Counting the bound states of the short-range Ewald potential

In the continuum in three dimensions, H = −∇² + V(r) (ħ = 1, mass ½), with V(r) = −150 erfc(r)/r. For E = 0, −100 and −500, limit the number N(ℓ) of levels below E with angular momentum ℓ, and the total Σ(2ℓ + 1)N(ℓ).

Limits and their constants are rounded outwards to the digits shown (lower ones down, upper ones up), before being turned into whole counts. The tables' limits and the percentages come from the printed numbers.

In t = ln r, N(ℓ) counts the levels of −d²/dt² − q below −λ², where λ = ℓ + ½ and q = r²(E − V). At E = 0, q = 150r erfc(r), which peaks at r ≈ 0.53. As q ≤ 36.06 ≤ 6.5², only ℓ ≤ 5 can count (Hardy). Each nodal interval needs its own share of ∫q₊^p dt, where q₊ = max(q, 0) (Bargmann for p = 1, otherwise Glaser–Martin–Grosse–Thirring):
∫q₊ dt ≈ 84.628, times 1/2, gives N ≤ 42.32/λ
∫q₊² dt ≈ 2044.0, times 3/16, gives N ≤ 383.3/λ³
∫q₊⁴ dt ≈ 1824500, times 945/8192, gives N ≤ 210500/λ⁷
∫√q₊ dt ≈ 21.870, times 2/π, gives N ≤ 13.93, as V is monotonic (Calogero–Cohn)
Solvable wells in t, with y ∝ r^b, give both limits. Morse's c + A(2y − y²) has ⌈(√A − √(λ² − c))/|b| − ½⌉ levels. Pöschl and Teller's c + Ay/(1 + y)² has ⌈(√(A + b²/4) − 2√(λ² − c))/b − ½⌉ levels. A negative count means none. Interval arithmetic proves:
(a) Aimed at ℓ = 4, y = √(r/0.53) allows q ≥ −49.78 + 85(2y − y²), so N ≥ ⌈17.939 − 2√(λ² + 49.78)⌉.
(b) Aimed at ℓ = 0, y = (r/0.62)^(3/4) allows q ≥ −1.35 + 29(2y − y²), so N ≥ ⌈6.680 − 4√(λ² + 1.35)/3⌉.
(c) Aimed at ℓ = 4, y = (r/0.47)² allows q ≤ 9.03 + 116y/(1 + y)², so N ≤ ⌈4.909 − √(λ² − 9.03)⌉ for λ² > 9.03.
(d) Aimed at ℓ = 0, y = (r/0.41)^(5/4) allows q ≤ 0.14 + 152y/(1 + y)², so N ≤ ⌈9.376 − 8√(λ² − 0.14)/5⌉.
The table has the three integral limits that depend on λ, which are to be rounded down, and the lettered ones, which are to be rounded up. Then come the range that all the limits prove, Calogero and Cohn's included, and the true N from a validated node count.
ℓ | p=1 | p=2 | p=4 | (a) | (b) | (c) | (d) | proved | N
0 | 84.7 | 3070 | 27000000 | 3.79 | 4.99 | none | 8.85 | 5–9 | 6
1 | 28.3 | 114 | 12400 | 3.51 | 4.15 | none | 7.06 | 5–8 | 5
2 | 16.93 | 24.6 | 345 | 2.96 | 3.004 | none | 5.43 | 4–6 | 4
3 | 12.1 | 8.94 | 32.8 | 2.18 | 1.76 | 3.12 | 3.81 | 3–4 | 3
4 | 9.41 | 4.21 | 5.64 | 1.20 | 0.48 | 1.56 | 2.21 | 2 | 2
5 | 7.70 | 2.31 | 1.39 | 0.04 | −0.82 | 0.31 | 0.60 | 1 | 1
The total, 91, is bracketed by 5 + 15 + 20 + 21 + 18 + 11 = 90 and 9 + 24 + 30 + 28 + 18 + 11 = 120. For ℓ ≤ 5, Bargmann alone allows 490, and all the integrals 220. Numerically, as λ rises from ½, N drops at λ ≈ 1.36, 2.21, 3.06, 3.90, 4.75 and 5.59. These have Σλ ≈ 20.87 and Σλ³ ≈ 383.1, which are 49% and 99.9% of their Lieb–Thirring limits, 42.32 and 383.3.

At E = −100, q = 50r(3 erfc(r) − 2r), which peaks at r ≈ 0.29 and vanishes at 0.597. As q ≤ 21.25 ≤ 5.5², only ℓ ≤ 4 can count. The integrals are about 43.239, 614.52, 190630 and 14.672, so N ≤ 21.62/λ, 115.3/λ³, 22000/λ⁷ and 9.35.
(a) Aimed at ℓ = 0, y = r/0.29 allows q ≥ 21(2y − y²), so N ≥ ⌈4.082 − λ⌉.
(b) Aimed at ℓ = 3, y = (r/0.26)^(5/2) allows q ≤ 8.11 + 56y/(1 + y)², so N ≤ ⌈2.535 − 4√(λ² − 8.11)/5⌉ for λ² > 8.11.
(c) Aimed at ℓ = 0, y = (r/0.27)^(3/4) allows q ≤ 22(2y − y²), so N ≤ ⌈5.754 − 4λ/3⌉.
ℓ | p=1 | p=2 | p=4 | (a) | (b) | (c) | proved | N
0 | 43.3 | 923 | 2820000 | 3.58 | none | 5.09 | 4–6 | 4
1 | 14.5 | 34.2 | 1290 | 2.58 | none | 3.76 | 3–4 | 3
2 | 8.65 | 7.38 | 36.1 | 1.58 | none | 2.43 | 2–3 | 2
3 | 6.18 | 2.69 | 3.42 | 0.58 | 0.91 | 1.09 | 1 | 1
4 | 4.81 | 1.27 | 0.59 | −0.42 | −0.25 | −0.24 | 0 | 0
The total, 30, is bracketed by 4 + 9 + 10 + 7 = 30 and 6 + 12 + 15 + 7 = 40.

At E = −500, q = 150r erfc(r) − 500r², which peaks at r ≈ 0.11 and vanishes at 0.225. As q ≤ 8.42 ≤ 3.5², only ℓ ≤ 2 can count. The integrals are about 16.845, 94.508, 4588.3 and 9.1198, so N ≤ 8.423/λ, 17.73/λ³, 529.3/λ⁷ and 5.81.
(a) Aimed at ℓ = 0, y = r/0.11 allows q ≥ 8.2(2y − y²), so N ≥ ⌈2.363 − λ⌉.
(b) Aimed at ℓ = 2, y = r/0.12 allows q ≤ 1.34 + 7.2(2y − y²), so N ≤ ⌈2.184 − √(λ² − 1.34)⌉ for λ² > 1.34.
(c) Aimed at ℓ = 0, y = r/0.15 allows q ≤ 0.02 + 11(2y − y²), so N ≤ ⌈2.817 − √(λ² − 0.02)⌉.
ℓ | p=1 | p=2 | p=4 | (a) | (b) | (c) | proved | N
0 | 16.9 | 142 | 67800 | 1.86 | none | 2.34 | 2–3 | 2
1 | 5.62 | 5.26 | 30.98 | 0.86 | 1.24 | 1.33 | 1–2 | 1
2 | 3.37 | 1.14 | 0.87 | −0.14 | −0.03 | 0.33 | 0 | 0
The total, 5, is bracketed by 2 + 3 = 5 and 3 + 6 = 9.